A lower bound from overlapping impurity models for a 12-site piece of the triangular lattice in the Hubbard model

The sites, with one orbital each, lie on a triangular grid:

   1   2
     3
   4   5       6
 7   8   9  10  11
      12

The 18 nearest-neighbour bonds are 1–2–3–4–5, 7–8–9–10–11, 1–3, 3–5, 4–7, 4–8, 5–8, 5–9, 6–10, 6–11, 8–12 and 9–12. The Hamiltonian is H = −t Σ hᵢⱼ + U Σ nᵢ↑nᵢ↓, where hᵢⱼ = Σσ (c†ᵢσ cⱼσ + h.c.) hops along a bond. Here t = 1 and U = 4, so energies are in units of t.

We bound E₀, the lowest energy of this finite lattice model with 12 electrons, by writing H as small impurity models plus free electrons.

Bounds are rounded outwards (lower ones down, upper ones up). Gaps and their percentages come from the printed numbers.

The one-electron levels are −3.557, −2.243, −1.923, −1, −0.308, 0.525, 1 (three times), 1.549, 1.892 and 2.065, so 12 free electrons close a shell below a gap of 0.475. The best determinant found, which breaks spin symmetry with |n↑ − n↓| up to 0.85, gives −6.268 and a Lanczos vector of spin 0 over 853,776 determinants gives E₀ ≤ −7.953. The difference, 1.685, serves as the correlation energy.

Let P be the spin-summed density matrix of free electrons at a temperature τ. For τ = 1, the best of seven tried for single sites, the chemical potential is 0.19 and the occupations, each rounded from its full value, are 1.95, 1.84, 1.78, 1.53, 1.24, 0.83, 0.61 (×3), 0.41, 0.31 and 0.26. In P, site i is tied to just one other orbital, its bath fᵢ ∝ Σ Pᵢⱼcⱼ over j ≠ i. Since 4n↑n↓ = 2(n − 1)² + 2(n − 1), we take from H, for each site, the two-orbital piece 2(nᵢ − 1)² − vΣσ(c†ᵢσfᵢσ + h.c.) + a(nᵢ − 1) + b(Σσ f†ᵢσfᵢσ − 1), with fᵢ normalized. What remains has no interaction, and the lowest energies of all the parts add up to a lower bound, although the fᵢ overlap. A piece's lowest energy is taken over all electron numbers. Below, fᵢ is row i of 100P, rounded and without its smallest entries, for the first of the equivalent sites; v, a and b are tuned; and the slack is the piece's mean in the symmetry-averaged trial state less its bound.

sites | fᵢ ∝ | v | a | b | energy ≥ | slack
1, 2 | 40c₂ + 36c₃ − 4c₄ − 4c₅ − 2c₈ | 0.55 | −0.36 | −0.35 | −0.4919 | 0.116
3 | 36c₁ + 36c₂ + 33c₅ + 32c₄ − 6c₈ − 5c₇ − 5c₁₂ − 4c₉ | 0.75 | −0.28 | −0.54 | −0.8082 | 0.177
4 | 36c₇ + 32c₃ + 31c₅ + 29c₈ − 8c₉ − 7c₁₂ − 4c₁ − 4c₂ − 3c₁₀ | 0.77 | −0.3 | −0.48 | −0.8388 | 0.143
5 | 33c₃ + 31c₄ + 31c₉ + 27c₈ − 8c₇ − 5c₁₂ − 4c₁ − 4c₂ − 2c₆ − 2c₁₁ | 0.76 | −0.43 | −0.58 | −0.8216 | 0.176
6, 11 | 40c₁₁ + 37c₁₀ − 3c₉ − 2c₅ − 2c₁₂ | 0.56 | −0.37 | −0.35 | −0.5015 | 0.092
7 | 36c₄ + 35c₈ − 8c₅ − 7c₉ − 5c₃ − 3c₁₂ | 0.52 | −0.48 | −0.21 | −0.4474 | 0.125
8 | 35c₇ + 34c₁₂ + 31c₉ + 29c₄ + 27c₅ − 6c₃ − 3c₁₀ − 2c₁ − 2c₂ | 0.81 | −0.27 | −0.67 | −0.9178 | 0.150
9 | 36c₁₂ + 35c₁₀ + 31c₅ + 31c₈ − 8c₄ − 7c₇ − 4c₃ − 3c₆ − 3c₁₁ | 0.72 | −0.44 | −0.52 | −0.7537 | 0.146
10 | 37c₆ + 37c₁₁ + 35c₉ − 3c₄ − 3c₈ − 2c₁₂ | 0.66 | −0.46 | −0.46 | −0.6582 | 0.157
12 | 36c₉ + 34c₈ − 7c₄ − 5c₃ − 5c₅ − 3c₇ − 2c₆ − 2c₁₀ − 2c₁₁ | 0.45 | −0.47 | −0.24 | −0.3483 | 0.137

The 12 pieces add up to at least −7.5808. H's one-body matrix less theirs has eigenvalues e = 0.1364, 0.6274, 0.6368, 0.7321, 0.7364, 0.7377, 0.7384, 0.7413, 0.7436, 1.0085, 1.2986 and 1.5528, and the remainder is Σ e(n − 1) over those orbitals. With 12 electrons Σ e(n − 1) is at least −2.477, so E₀ ≥ −2.477 − 7.5808 = −10.0578. The 12 pieces' slacks add up to 1.627, which is 77% of the 2.1048 between this and the upper bound. The pieces take so much hopping that the gap at the Fermi level shrinks from 0.475 to almost nothing in the remainder.

With P unrounded, τ sets how far the baths reach. A piece can also be a bond with its baths (orthogonalized to it and each other), any one-body terms and tuned shares of U. Each bound is found and verified in about 0.2 s for sites and 1.4 s for bonds, and gaps are shares of the correlation energy.

τ | neighbours' share of Σ Pᵢⱼ², i ≠ j | E₀ ≥ from 12 sites | gap | E₀ ≥ from 18 bonds | gap
0.1 | 83% | −11.759 | 226% | −9.255 | 77%
0.2 | 86% | −11.125 | 188% | −9.220 | 75%
0.3 | 88% | −10.699 | 163% | −9.171 | 72%
0.5 | 92% | −10.317 | 140% | −9.080 | 67%
0.7 | 95% | −10.166 | 131% | −8.995 | 62%
1 | 98% | −10.072 | 126% | −8.941 | 59%
2 | 99.7% | −10.090 | 127% | −8.988 | 61%

Without baths, the bounds and gaps are −16.466 (505%) for sites, −14.655 (398%) for bonds, −10.525 (153%) for triples and −9.459 (89%) for connected sets of four. At best, −8.941 ≤ E₀ ≤ −7.953. At other U, the best of those temperatures give:

U | best determinant | E₀ ≤ | τ | E₀ ≥ from sites | gap | τ | E₀ ≥ from bonds | gap
0.5 | −15.4495 | −15.4989 | 0.2 | −15.6541 | 314% | 0.1 | −15.5465 | 96%
1 | −13.897 | −14.098 | 0.3 | −14.519 | 209% | 0.1 | −14.251 | 76%
2 | −10.902 | −11.634 | 0.5 | −12.691 | 144% | 0.5 | −12.104 | 64%
8 | −3.222 | −4.404 | 2 | −7.025 | 222% | 2 | −5.498 | 93%